Zero-range trimers of two identical ³⁹K bosons and one ⁸⁷Sr atom

Two identical ³⁹K bosons and one ⁸⁷Sr atom are at rest in the continuum, with orbital angular momentum L = 0. Units are such that ħ²/2m = 1 and 13/29. The ³⁹K–⁸⁷Sr and ³⁹K–³⁹K pairs have zero-range s-wave forces, which act only while the third particle's wave number q is below Λ = 1. The scattering length is a₁ = −50, −200, −3000, ∞, 5000, 200 or 20 for the first, with a₂ = 30. Enclose the trimers' energies E = −B.

Bounds and ranges are rounded outwards (lower ends down, upper ends up), with λ and each entry of Schur's maximum rounded up. Percentage excesses come from the printed bounds.

Counting levels. Below the dimer threshold, the number of levels under −B equals the number of eigenvalues above 1 of the Skorniakov–Ter-Martirosian kernel K(q, q′) on 0 < q < Λ (Birman–Schwinger). With k = ħ²/2m, a pair ij and its spectator l have kinetic energy κp² + νq², where κ = kᵢ + kⱼ and ν = kₗ + kᵢkⱼ/κ, and d(q) is the pair's inverse scattering amplitude. Passing a particle k from a pair κ to a pair κ′ contributes w/(π sin φ) times the Legendre function Q₀(z) = artanh(1/z), where sin φ = k/√(κκ′) and w counts the exchanges:
³⁹K–⁸⁷Sr has κ = 42/29 and ν = 55/42, so d₁(q) = √(0.9042q² + (29/42)B) − 1/a₁;
³⁹K–³⁹K has κ = 2 and ν = 55/58, so d₂(q) = √((55/116)q² + (1/2)B) − 1/a₂;
w = 1 and sin φ ≈ 0.3095 give K₁₁ ≈ 1.028 Q₀[((42/29)q² + (42/29)q′² + B)/((26/29)qq′)]/√(d₁(q) d₁(q′));
w = √2 and sin φ ≈ 0.5876 give K₁₂ ≈ 0.7661 Q₀[(2q² + (42/29)q′² + B)/(2qq′)]/√(d₁(q) d₂(q′)).
K is symmetric, and its other blocks vanish. These decimals are rounded, and everything is calculated from the unrounded κ, ν and sin φ.

Scale invariance. At B = 1/a = 0 and without the cut-off, each block multiplies q^(is − 1/2) by 2w sinh(φs)/[s sin 2φ cosh(πs/2)], with q measured in units of √κ. At s = 0 these form the matrix [1.0692, 1.8681; 1.8681, 0], whose top eigenvalue is at most λ = 2.478. It falls to 1 at s₀ ∈ [1.02925, 1.02926], so when every a is infinite there is an Efimov tower, with energy ratios tending to exp(2π/s₀) ≈ 447.9. Since Q₀ is positive and falls as B grows, Schur's test rules out levels below −B if d(q) ≥ λq√(ν/κ) for all q < Λ. Take a₁ = 200, where the threshold is at B ≈ 0.002222. The worst q is Λ, so B ≤ max of κ(λΛ√(ν/κ) + 1/a)² − νΛ², that is of 6.77 and 5.11.

Sharper tests. A trace of K² or K⁴ below 1 also excludes levels. For two-sided bounds, K is interpolated at n Gauss points on each of about 5 panels (more at shallower depths). Analyticity bounds the error in the Hilbert–Schmidt norm by a δ ∝ 3⁻ⁿ, and no eigenvalue moves by more. For the lowest level:
test | B ≥ | B ≤ | its excess over the best lower bound | time
Schur's test | – | 6.77 | 10198% | <0.01 s
tr K² < 1 | – | 0.111 | 69% | 0.04 s
tr K⁴ < 1 | – | 0.0726 | 10% | 0.04 s
n = 7, δ ≈ 0.089 | 0.042 | 0.10 | 52% | 0.07 s
n = 10, δ ≈ 0.0033 | 0.0647 | 0.0668 | 1.6% | 0.07 s
n = 14, δ ≈ 4.0×10⁻⁵ | 0.065729 | 0.065756 | 0.021% | 0.09 s
n = 19, δ ≈ 1.7×10⁻⁷ | 0.06574251 | 0.06574275 | 0.00037% | 0.09 s
At that level K's largest eigenvalues in size are about 1.000, −0.583, 0.186, −0.113 and 0.035; all but the 1 are slack in the traces. The leading eigenvector is 63% ³⁹K–⁸⁷Sr and 37% ³⁹K–³⁹K. As the depth below threshold shrinks, the three highest eigenvalues rise (uncertified; the trace runs over all, unrounded):
depth | first | second | third | tr K²
6 | 0.0435 | 0.00018 | 9.7×10⁻⁷ | 0.002514
0.6 | 0.3855 | 0.0220 | 0.00147 | 0.1979
0.06 | 1.015 | 0.1921 | 0.0366 | 1.433
0.006 | 1.527 | 0.4963 | 0.1485 | 3.549
0.0006 | 1.840 | 0.7460 | 0.2642 | 5.641
6×10⁻⁶ | 2.017 | 0.8832 | 0.3270 | 7.191
6×10⁻⁸ | 2.035 | 0.8967 | 0.3328 | 7.373

The spectrum, with n = 19 (14 for the last column) and up to five levels. Depths are measured from the threshold.
a₁ | threshold B | depths of the levels | any other is shallower than
−50 | 0.002222 | [0.05500, 0.05501] | 2×10⁻⁷
−200 | 0.002222 | [0.06002, 0.06003] | 2×10⁻⁷
−3000 | 0.002222 | [0.06163, 0.06164] | 2×10⁻⁷
∞ | 0.002222 | [0.06175, 0.06176] | 2×10⁻⁷
5000 | 0.002222 | [0.06182, 0.06183] | 2×10⁻⁷
200 | 0.002222 | [0.06352, 0.06353] | 2×10⁻⁷
20 | 0.003621 | [0.07944, 0.07945]; [0.0002370, 0.0002371] | 4×10⁻⁷